A particle in a polyiamond of 38 triangles

·· ·· ·· ▲A ▼B ▲C ▼D ▲E ▼F ▲G ▼H ··
·· ▼I ▲J ▼K ▲L ▼M ▲N ▼O ▲P ▼Q ▲R ▼S
▼T ▲U ▼V ▲W ▼X ▲Y ▼Z ▲a ▼b ▲c ·· ··
▲d ▼e ▲f ▼g ▲h ▼i ▲j ▼k ▲l ·· ·· ··

These equilateral triangles of side 1 are joined along their common edges. Bound the lowest eigenvalue λ₁ of the continuum −∇² with hard walls. How fast do the bounds converge?

Bounds are rounded outwards (lower ones down, upper ones up), and the tabulated levels μ are rounded down. Gaps and errors come from the printed numbers.

The area is 19√3/2, so Faber–Krahn gives λ₁ ≥ 1.104. Along the three lattice directions, chord lengths ℓ are at most (6, 4, 4) in K, L, M and N; (5, 4, 4) in X, Y, Z, a, i, j and k; (4, 4, 4) in A, B and C. Each chord costs at least π²/ℓ², |∇ψ|² is 2/3 of the three squared derivatives' sum, and no triangle, listed or not, has a smaller Σ1/ℓ² than the first, so λ₁ ≥ (2π²/3)(1/36 + 1/16 + 1/16) ≥ 1.005.

Crouzeix–Raviart functions are linear on each triangle and match only at edge midpoints. Their lowest level μ obeys μu = 16u − 4s, where s sums u over the other edges of an edge's two triangles. By Collatz–Wielandt, the largest s/u for any positive u on the 46 inner edges bounds μ from below:

edge | u | s | s/u ≤
AB | 20 | 39 + 33 = 72 | 3.600
AK | 39 | 20 + 52 + 72 = 144 | 3.693
BC | 33 | 20 + 36 + 66 = 122 | 3.697
CD | 36 | 33 + 66 + 34 = 133 | 3.695
CM | 66 | 33 + 36 + 86 + 89 = 244 | 3.697
DE | 34 | 36 + 31 + 58 = 125 | 3.677
EF | 31 | 34 + 58 + 20 = 112 | 3.613
EO | 58 | 34 + 31 + 83 + 66 = 214 | 3.690
FG | 20 | 31 + 13 + 28 = 72 | 3.600
GH | 13 | 20 + 28 = 48 | 3.693
GQ | 28 | 20 + 13 + 47 + 22 = 102 | 3.643
IJ | 28 | 52 + 51 = 103 | 3.679
JK | 52 | 39 + 28 + 51 + 72 = 190 | 3.654
JV | 51 | 28 + 52 + 44 + 64 = 188 | 3.687
KL | 72 | 39 + 52 + 86 + 89 = 266 | 3.695
LM | 86 | 66 + 72 + 89 + 89 = 316 | 3.675
LX | 89 | 72 + 86 + 82 + 89 = 329 | 3.697
MN | 89 | 66 + 86 + 83 + 92 = 327 | 3.675
NO | 83 | 58 + 89 + 92 + 66 = 305 | 3.675
NZ | 92 | 89 + 83 + 89 + 79 = 340 | 3.696
OP | 66 | 58 + 83 + 47 + 55 = 243 | 3.682
PQ | 47 | 28 + 66 + 55 + 22 = 171 | 3.639
Pb | 55 | 66 + 47 + 59 + 31 = 203 | 3.691
QR | 22 | 28 + 47 + 6 = 81 | 3.682
RS | 6 | 22 | 3.667
TU | 19 | 44 + 26 = 70 | 3.685
UV | 44 | 51 + 19 + 26 + 64 = 160 | 3.637
Ue | 26 | 19 + 44 + 13 + 19 = 95 | 3.654
VW | 64 | 51 + 44 + 82 + 58 = 235 | 3.672
WX | 82 | 89 + 64 + 58 + 89 = 300 | 3.659
Wg | 58 | 64 + 82 + 31 + 35 = 212 | 3.656
XY | 89 | 89 + 82 + 89 + 69 = 329 | 3.697
YZ | 89 | 92 + 89 + 69 + 79 = 329 | 3.697
Yi | 69 | 89 + 89 + 39 + 38 = 255 | 3.696
Za | 79 | 92 + 89 + 59 + 52 = 292 | 3.697
ab | 59 | 55 + 79 + 52 + 31 = 217 | 3.678
ak | 52 | 79 + 59 + 31 + 23 = 192 | 3.693
bc | 31 | 55 + 59 = 114 | 3.678
de | 13 | 26 + 19 = 45 | 3.462
ef | 19 | 26 + 13 + 31 = 70 | 3.685
fg | 31 | 58 + 19 + 35 = 112 | 3.613
gh | 35 | 58 + 31 + 39 = 128 | 3.658
hi | 39 | 69 + 35 + 38 = 142 | 3.642
ij | 38 | 69 + 39 + 31 = 139 | 3.658
jk | 31 | 52 + 38 + 23 = 113 | 3.646
kl | 23 | 52 + 31 = 83 | 3.609

So μ ≥ 16 − 4×122/33 = 40/33, from BC and CM. Liu's bound 1/λ₁ ≤ 1/μ + (0.1893h)² allows for what such functions miss on triangles of side h. With h = 1 it gives λ₁ ≥ 1.161. From above, take a continuous piecewise linear ψ with these values on the lattice with h = 1/2, where dots lie on the wall:

                 ·   ·   ·   ·   ·   ·   ·   ·   ·
               ·   5   7   8   7   5   3   1   ·
     ·   ·   ·   7  12  14  13  11   7   4   ·   ·   ·
       ·   3   8  14  18  18  16  11   6   2   0   ·
 ·   ·   ·   8  14  18  20  19  14   8   ·   ·   ·
   ·   2   6  11  16  18  18  15   9   3   ·
     ·   4   7  11  14  14  12   8   ·   ·   ·
   ·   1   3   5   7   8   7   6   2   ·
 ·   ·   ·   ·   ·   ·   ·   ·   ·   ·   ·

With Σψ² = 6308 and Σψψ′ = 17191 over neighbouring pairs, λ₁ ≤ 32(18924 − 17191)/(18924 + 17191) ≤ 1.536. On finer meshes, the same two methods give:

h | edges | μ | lower | upper | gap/upper | time
1/2 | 206 | 1.3807 | 1.3638 | 1.5242 | 11% | 20 ms
1/4 | 868 | 1.41751 | 1.41302 | 1.47036 | 3.9% | 20 ms
1/8 | 3560 | 1.431649 | 1.43050 | 1.45219 | 1.5% | 50 ms
1/16 | 14416 | 1.4372828 | 1.436993 | 1.445568 | 0.59% | 0.9 s (also bounding λ₂ to λ₅)

Given λ₂ ≥ 2.96 from the last mesh, Lehmann–Goerisch with 2937 quartic functions narrows this to 1.441239 ≤ λ₁ ≤ 1.441277.

Against λ₁ ≈ 1.441258, halving h divides the lower bound's error by 2.74, 2.62 and 2.52 in turn, and the upper bound's by 2.85, 2.66 and 2.54. The widest corners are 300°, where ψ grows as r^(3/5), so the factor should tend to 2^(6/5) = 2.30 rather than 4.